Ising model on the centred square lattice, with J₁, J₂, J₃ and h

The infinite centred square lattice consists of the integer points (x, y), of type A where x + y is even and B where it is odd, with metric R² = x² + y². Each site has a spin σ = ±1, and H = Σ J σᵢσⱼ − Σ h σᵢ, counting each pair once, with couplings labelled by symmetry class.

class | R² | example | pairs per site
1 | 1 | (0,0) to (1,0), A–B | 2
2 | 2 | (0,0) to (1,1), A–A | 1
3 | 4 | (0,0) to (2,0), A–A | 1

Bound the ground-state energy per site, E₀, for (J₁, J₂, J₃, h) = (3, 1, 1, 5), (−5, 3, 5, 2), (−1, −1, 1, 1), (3, 1, 3, 5), (3, 1, −1, 13) and (4, 1, −2, 1).

With spatial averages M = ⟨σ⟩ and C = ⟨σᵢσⱼ⟩, the energy per site is E = 2J₁C₁ + J₂C₂ + J₃C₃ − (1/2)hM_A − (1/2)hM_B. An inequality that holds in every state of a small cluster can be averaged over all the cluster's symmetry images. That makes it a linear constraint on these moments in any configuration, periodic or not. Below, a, b, c, … are the values on a cluster's sites, in order, and brackets give the classes of their pairs. Each step adds a constraint that the last optimum violates, and minimizes E again. The steps were picked from a wider search, with the final certificate known.

For (3, 1, 1, 5), E = −(5/2)M_A − (5/2)M_B + 6C₁ + C₂ + C₃. Term by term, E ≥ −13 at the moments (M_A, M_B, C₁, C₂, C₃) = (1, 1, −1, −1, −1).
On the pair a (0,0), b (1,0) [types AB; in class 1], L₁ = ⟨(1−a)(1−b)⟩ = 1 − M_A − M_B + C₁ ≥ 0. It was −2 at the last optimum; now linear programming gives E ≥ −8 at (1, −1, −1, −1, −1).
On the straight row a (0,0), b (1,0), c (2,0) [types ABA; ab, bc in class 1; ac in 3], ⟨(a+b+c)²⟩ = 3 + 4C₁ + 2C₃ ≥ 1, as the sum is odd, so L₂ = 1 + 2C₁ + C₃ ≥ 0. It was −2; now E ≥ −6 at (1, −1, −1, −1, 1).
On (0,0), (1,0), (1,1) [types ABA; ab, bc in 1; ac in 2], (a+b+c)² ≥ 1 gives L₃ = 1 + 2C₁ + C₂ ≥ 0. It was −2; now E ≥ −9/2 at (1, 0, 0, −1, −1).
On (0,0), (2,0), (1,1) [types AAA; ac, bc in 2; ab in 3], (a+b+c)² ≥ 1 gives L₄ = 1 + 2C₂ + C₃ ≥ 0. It was −2; now E ≥ −13/3 at (1, −1/3, −1/3, −1/3, −1/3).
On a (0,0), b (1,0), c (2,0), d (1,1) [types ABAA; ab, bc, bd in 1; ad, cd in 2; ac in 3], ⟨(a+b+c+d−1)²⟩ = 5 − 6M_A − 2M_B + 6C₁ + 4C₂ + 2C₃ ≥ 1, so L₅ = 2 − 3M_A − M_B + 3C₁ + 2C₂ + C₃ ≥ 0. It was −8/3, but (−1/3, 1, −1/3, −1/3, −1/3) still reaches −13/3.
On the square a (1,−1), b (0,0), c (2,0), d (1,1) [types AAAA; ab, ac, bd, cd in 2; ad, bc in 3], ⟨(a+b+c+d+1)²⟩ = 5 + 8M_A + 8C₂ + 4C₃ ≥ 1, so L₆ = 1 + 2M_A + 2C₂ + C₃ ≥ 0. It was −2/3; now E ≥ −43/10 at (−1/5, 4/5, −2/5, −1/5, −1/5).
On the centred square a (1,−1), b (0,0), c (1,0), d (2,0), e (1,1) [types AABAA; ac, bc, cd, ce in 1; ab, ad, be, de in 2; ae, bd in 3], ⟨(a+b+c+d+e)²⟩ = 5 + 8C₁ + 8C₂ + 4C₃ ≥ 1, so L₇ = 1 + 2C₁ + 2C₂ + C₃ ≥ 0. It was −2/5; now E ≥ −17/4 at (0, 1/2, −1/2, 0, 0).
The certificate is E + 17/4 = (5/2)L₁ + (7/8)L₂ + (3/4)L₃ + (1/8)L₇, in which no term is negative. From above, a search of periodic cells suggests σ = −1 only at (0,0), (1,1), (1,3), with periods (2,2), (2,−2) (8-site 2×2 cell). Per cell 12 of 16, 4 of 8 and 4 of 8 pairs are antiparallel, and the moments are (−1/2, 1, −1/2, 0, 0), so E₀ = −17/4.
Relative to the ordering energy (a uniformly random configuration’s energy minus this one’s), 17/4, the gap went 206%, 88%, 41%, 5.9%, 2.0%, 2.0%, 1.2%, 0, and dropping one constraint reopens it to 73% (L₁), 41% (L₂), 18% (L₃) or 1.2% (L₇). The simpler choice of σ = −1 on type A and σ = +1 on type B has moments (−1, 1, −1, 1, 1), so the certificate's nonzero term is L₇ = 2, and it lies (1/8)·2 = 1/4 above the lower bound.

For (−5, 3, 5, 2), E = −M_A − M_B − 10C₁ + 3C₂ + 5C₃. With L₁ to L₇, E ≥ −17 at (1, 1, 1, 0, −1).
On (0,0), (1,1) [types AA; in class 2], L₈ = ⟨(1−a)(1−b)⟩ = 1 − 2M_A + C₂ ≥ 0. It was −1; now E ≥ −33/2 at (1/2, 1, 1, 0, −1).
On the sites of L₁, L₉ = ⟨(1+a)(1−b)⟩ = 1 + M_A − M_B − C₁ ≥ 0. It was −1/2; now E ≥ −16 at (1/2, 1/2, 1, 0, −1).
On the sites of L₂, (a−b+c)² ≥ 1 gives L₁₀ = 1 − 2C₁ + C₃ ≥ 0. It was −2; now E ≥ −8 at (0, 0, 1, −1, 1).
On the sites of L₃, (a−b+c)² ≥ 1 gives L₁₁ = 1 − 2C₁ + C₂ ≥ 0. It was −2; now E ≥ −22/3 at (1/3, 1, 1/3, −1/3, −1/3).
On the sites of L₆, ⟨(a+b+c+d−1)²⟩ = 5 − 8M_A + 8C₂ + 4C₃ ≥ 1, so L₁₂ = 1 − 2M_A + 2C₂ + C₃ ≥ 0. It was −2/3; now E ≥ −20/3 at (0, 2/3, 1/3, −1/3, −1/3).
On the sites of L₅, ⟨(a−b+c+d+1)²⟩ = 5 + 6M_A − 2M_B − 6C₁ + 4C₂ + 2C₃ ≥ 1, so L₁₃ = 2 + 3M_A − M_B − 3C₁ + 2C₂ + C₃ ≥ 0. It was −2/3; now E ≥ −33/5 at (1/5, 4/5, 2/5, −1/5, −1/5).
On the sites of L₇, ⟨(a+b−c+d+e)²⟩ = 5 − 8C₁ + 8C₂ + 4C₃ ≥ 1, so L₁₄ = 1 − 2C₁ + 2C₂ + C₃ ≥ 0. It was −2/5; now E ≥ −13/2 at (1/2, 1, 1/2, 0, 0).
The certificate is E + 13/2 = (15/4)L₁₀ + (1/2)L₁₁ + (1/2)L₁₂ + (3/4)L₁₄ + (1 − M_B). Take σ = −1 only at (0,0), with periods (2,2), (2,−2) (8-site 2×2 cell). Per cell 4 of 16, 4 of 8 and 4 of 8 pairs are antiparallel, which matches the optimum, so E₀ = −13/2.
Relative to the ordering energy, 13/2, the gap went 162%, 154%, 146%, 23%, 13%, 2.6%, 1.5%, 0, and dropping one constraint reopens it to 115% (L₁₀) or 1.5% (L₁₄). Dropping just L₁₁ or L₁₂ costs nothing. For general couplings the multipliers are (4J₃ + h − 4J₁ − 4J₂)/8 on L₁₀, (h − 4J₁ − 4J₃)/4 on L₁₁, h/4 on L₁₂, (4J₁ + 4J₂ + 4J₃ − 3h)/8 on L₁₄ and h/2 on (1 − M_B). Varying J₃ alone, the proof holds for 7/2 ≤ J₃ ≤ 11/2. Above 11/2 the structure is beaten by σ = −1 only where x − y ≡ 0 mod 4 (4-site cell), with moments (0, 1, 0, 0, −1).

For (−1, −1, 1, 1), E = −(1/2)M_A − (1/2)M_B − 2C₁ − C₂ + C₃. With L₁ to L₁₄, E ≥ −3 at (1, 1, 1, 1, 1).
The certificate is E + 3 = L₁₀ + (1/2)(1 − M_A) + (1/2)(1 − M_B) + (1 − C₂). Take σ = +1 everywhere. Per cell 0 of 4, 0 of 2 and 0 of 2 pairs are antiparallel, which matches the optimum, so E₀ = −3.
Relative to the ordering energy, 3, dropping one constraint reopens the gap to 67% (L₁₀). For general couplings the multipliers are J₃ on L₁₀, h/2 on (1 − M_A), h/2 on (1 − M_B), −2J₁ − 2J₃ on (1 − C₁) and −J₂ on (1 − C₂). Varying J₂ alone, the proof holds for J₂ ≤ 0.

For (3, 1, 3, 5), E = −(5/2)M_A − (5/2)M_B + 6C₁ + C₂ + 3C₃. With L₁ to L₁₄, E ≥ −11/2 at (0, 1, 0, 0, −1).
The certificate is E + 11/2 = L₁ + (7/4)L₂ + (1/2)L₅ + (1 − M_B) + (3/4)(1 + C₃). Take σ = −1 only where x − y ≡ 0 mod 4 (4-site cell). Per cell 4 of 8, 2 of 4 and 4 of 4 pairs are antiparallel, which matches the optimum, so E₀ = −11/2.
Relative to the ordering energy, 11/2, dropping one constraint reopens the gap to 12% (L₁) or 45% (L₂). Dropping just L₅ costs nothing. As M_A = −L₁ + (1/2)L₂ + (1 − M_B) − (1/2)(1 + C₃), any configuration within ε of E₀ has −ε ≤ M_A ≤ ε.

For (3, 1, −1, 13), E = −(13/2)M_A − (13/2)M_B + 6C₁ + C₂ − C₃. With L₁ to L₁₄, E ≥ −17/2 at (0, 1, 0, −1, 1).
The certificate is E + 17/2 = 6L₁ + (1/4)L₈ + (1/2)(1 − M_B) + (3/4)(1 + C₂) + (1 − C₃). Take σ = −1 only at (0,0), with periods (2,0), (0,2) (4-site √2×√2 cell). Per cell 4 of 8, 4 of 4 and 0 of 4 pairs are antiparallel, which matches the optimum, so E₀ = −17/2.
Relative to the ordering energy, 17/2, dropping one constraint reopens the gap to 76% (L₁). Dropping just L₈ costs nothing. As M_A = −(1/2)L₈ + (1/2)(1 + C₂), any configuration within ε of E₀ has −2ε ≤ M_A ≤ (2/3)ε.

For (4, 1, −2, 1), E = −(1/2)M_A − (1/2)M_B + 8C₁ + C₂ − 2C₃. With L₁ to L₁₄, E ≥ −9 at (1, −1, −1, 1, 1).
The certificate is E + 9 = (1/2)L₁ + L₃ + (11/2)(1 + C₁) + 2(1 − C₃). Take σ = −1 on type A and σ = +1 on type B. Per cell 4 of 4, 0 of 2 and 0 of 2 pairs are antiparallel, and the moments are (−1, 1, −1, 1, 1), so E₀ = −9.
Relative to the ordering energy, 9, dropping one constraint reopens the gap to 7.4% (L₁) or 11% (L₃).

The searches whose results were kept took 0.02 s, with candidate clusters and inequalities already listed.